Delsarte–Yudin bounds for 92 particles on the sphere S³ with the logarithmic repulsion −ln r

N = 92 classical particles lie on the unit sphere in ℝ⁴, and r is the chord between two. The energy E sums −ln r over all 4186 pairs, and E₀ is its minimum.

Bounds are rounded outwards (lower ones down, upper ones up). Gaps come from the printed bounds, and shares of the gap are rounded so that they add up.

With t = x·y = 1 − r²/2, a pair has f(t) = −½ ln(2 − 2t). The zonal polynomials of S³ are P₁ = t, P₂ = (4t² − 1)/3, P₃ = 2t³ − t, P₄ = (16t⁴ − 12t² + 1)/5, P₅ = (16t⁵ − 16t³ + 3t)/3, P₆ = (64t⁶ − 80t⁴ + 24t² − 1)/7, … By the addition theorem, each structure factor S_k = 1 + (1/46) Σ_pairs P_k(t) is a sum of squares. For h = Σ c_k P_k,
E = 4232 c₀ − 46 h(1) + Σ_pairs (f − h) + 46 Σ_(k≥1) c_k S_k,
so E₀ ≥ 4232 c₀ − 46 h(1) if h ≤ f and c₁, c₂, … ≥ 0.

Where should h touch f? The uniform moments are ⟨t^j⟩ = 0, 1/4, 0, 1/8, 0, 5/64, 0, 7/128, 0, … If S₁ to S_m vanished, a particle's 91 partners would have Σ t^j = 92⟨t^j⟩ − 1 = −1, 22, −1, 21/2, −1, 99/16, −1, 129/32, −1, … up to j = m. Rule m, the Gauss or Radau quadrature for these sums, puts w partners at each root t of a polynomial. As f's derivatives are nonnegative, its Hermite interpolant there is an h ≤ f. Each has c_k ≥ 0, and proves E₀ ≥ 46 Σ w f. The last column is the rule's own 1 + Σ w P_(m+1)(t), which no real configuration can make negative. The table skips some m, and its entries are calculated from the unrounded t and w.
m | polynomial | t (w) | f(t) | lower bound | S_(m+1)
1 | 91t + 1 | −0.011 (91) | −0.3520 | −1474 | −29
2 | (t + 1)(30t − 7) | −1 (18.03), 7/30 (72.97) | −0.6931, −0.2137 | −1293 | −32
3 | 29t² + t − 7 | −0.509 (44.92), 0.474 (46.08) | −0.5522, −0.02500 | −1194.2 | −16
4 | (t + 1)(42t² − 12t − 7) | −1 (6.36), −0.290 (50.1), 0.575 (34.54) | −0.6931, −0.4738, 0.08171 | −1164.9 | −18
5 | 78t³ + 6t² − 37t − 1 | −0.715 (22.11), −0.027 (44.8), 0.665 (24.09) | −0.6163, −0.3599, 0.2005 | −1146.4 | −10
7 | 248t⁴ + 40t³ − 171t² − 15t + 13 | −0.818 (11.86), −0.341 (31.44), 0.252 (32.72), 0.746 (14.98) | −0.6455, −0.4933, −0.2014, 0.3381 | −1135.52 | −6.1
8 | (t + 1)(1040t⁴ − 176t³ − 624t² + 66t + 39) | −1 (1.51), −0.704 (17.09), −0.215 (31), 0.325 (28.34), 0.762 (13.07) | −0.6931, −0.6130, −0.4438, −0.1498, 0.3720 | −1134.147 | −4.7
9 | 592t⁵ + 240t⁴ − 496t³ − 144t² + 75t + 9 | −0.883 (6.28), −0.560 (19.6), −0.107 (28.3), 0.374 (24.78), 0.771 (12.04) | −0.6631, −0.5691, −0.3972, −0.1124, 0.3905 | −1133.629 | −0.23
10 | (t + 1)(1056t⁵ + 400t⁴ − 880t³ − 240t² + 132t + 15) | −1 (0.17), −0.872 (6.54), −0.552 (19.53), −0.102 (28.09), 0.375 (24.65), 0.771 (12.01) | −0.6931, −0.6600, −0.5663, −0.3952, −0.1113, 0.3909 | −1133.620 | 8.1
At m = 11, 16t⁶ + 336t⁵ + 120t⁴ − 280t³ − 78t² + 42t + 5 has a root outside (−1, 1). Rule 10 has S₁₂ = 3.7, S₁₃ = −5.3, S₁₄ = 0.66, S₁₅ = 0.94, S₁₆ = 0.90.

For an explicit h of degree 5, round the nodes to −0.7, −0.7, 0, 0, 0.7, 0.7 (doubled where h is tangent). Calculated unrounded and shown to 5 decimals, f's divided differences are
order 0: −0.61189, −0.61189, −0.34657, −0.34657, 0.25541, 0.25541
order 1: 0.29412, 0.37902, 0.5, 0.85998, 1.66667
order 2: 0.12129, 0.17283, 0.51426, 1.15241
order 3: 0.07363, 0.24388, 0.91164
order 4: 0.12161, 0.47698
order 5: 0.25383
h = −0.61189 + 0.29412(t + 0.7) + 0.12129(t + 0.7)² + 0.07363(t + 0.7)²t + 0.12161(t + 0.7)²t² + 0.25383(t + 0.7)²t²(t − 0.7)
= −0.34657 + 0.5t + 0.19689t² + 0.1195t³ + 0.29929t⁴ + 0.25383t⁵
= −0.25994 + 0.63907 P₁ + 0.31602 P₂ + 0.18667 P₃ + 0.09353 P₄ + 0.04759 P₅.
Here f − h = (t + 0.7)²t²(t − 0.7)² f⁽⁶⁾(ξ)/720 ≥ 0, h(1) = 1.02294 and E₀ ≥ −1148.

Rule 10 violates S₁₃ ≥ 0. Linear programs go further, with h ≤ f proved in interval arithmetic.
degree | k > 10 held at S_k ≈ 0 | nearest shells t (w) with w ≥ 0.01, uncertified | lower bound | next S_k ≤ −0.002 (k ≤ 30) | seconds
13 | 13 | −0.043 (23.46), 0.388 (23.3), 0.773 (11.82) | −1133.558 | S₁₄ = −2.7 | 0.06
14 | 13, 14 | 0.014 (17.5), 0.395 (22.43), 0.773 (11.76) | −1133.544 | S₁₅ = −3.4 | 0.07
15 | 13, 14, 15 | 0.164 (12.41), 0.422 (18.59), 0.775 (11.51) | −1133.485 | S₁₆ = −0.91 | 0.05
16 | 13, 14, 15, 16 | 0.196 (12.32), 0.428 (17.44), 0.775 (11.48) | −1133.482 | S₁₇ = −0.90 | 0.06
30 | 13, 14, 15, 16, 17, 25, 26 | 0.25 (12.03), 0.44 (15.19), 0.775 (11.42) | −1133.472 | – | 0.08

The best of 1000 numerical descents has, numerically, 48 kinds of site, with t from −0.959 to 0.827. Its verified energy gives −1133.472 ≤ E₀ ≤ −1133.189. Random positions average −1046.50, so the correlation energy (the amount that the upper bound saves) is 86.69. Relative to the correlation energy, the gap is 393% at degree 1, 184% at 2, 70% at 3, 37% at 4, 15% at 5, 2.7% at 7, 1.1% at 8, 0.51% at 9, 0.50% at 10, 0.43% at 13, 0.41% at 14, 0.34% at 15, 0.34% at 16 and 0.33% at 30.

Of the remaining gap of 0.283, Σ (f − h) supplies 49.0% (all shares are uncertified, and from unrounded values). Here the trial's pairs are assigned to the relaxed optimum's nearest shell in t, for the first 7 of 9:
r | partners, relaxed | partners, trial | share of gap
0.670 | 11.4 | 11.72 | 42.8%
1.058 | 15.2 | 16.15 | 2.6%
1.225 | 12.0 | 11.85 | 0.2%
1.431 | 9.66 | 8.22 | under 0.1%
1.532 | 15.6 | 15.91 | under 0.1%
1.645 | 4.19 | 4.46 | under 0.1%
1.752 | 11.1 | 10.17 | under 0.1%
The S_k supply 51.0%, with 19.2% from those that the next table leaves out. Forbidding P_k at degree 30 adds the last column to the relative gap. A 0 means zero within the solvers' tolerance.
k | c_k | relaxed S_k | trial S_k | share of gap | loss
1 | 0.653 | 0 | 0 | 0% | 1500%
2 | 0.346 | 0 | 7.2×10⁻⁶ | under 0.1% | 328%
8 | 0.0124 | 0 | 0.047 | 9.4% | 2.0%
9 | 0.00425 | 0 | 0.26 | 17.8% | 0.49%
10 | 0 | 1.7 | 2.1 | 0% | 0
11 | 0 | 5.7 | 4.6 | 0% | 0
12 | 0 | 1.3 | 1.0 | 0% | 0
13 | 0.00124 | 0 | 0.23 | 4.6% | 0.12%

No slack term can exceed the gap, so a ground state has every r ≥ 0.24 (by interval bounds on the last f − h; the trial's least is 0.589) and S₁ ≤ 0.283/(46c₁) ≤ 0.0095, or |Σx| ≤ 0.94.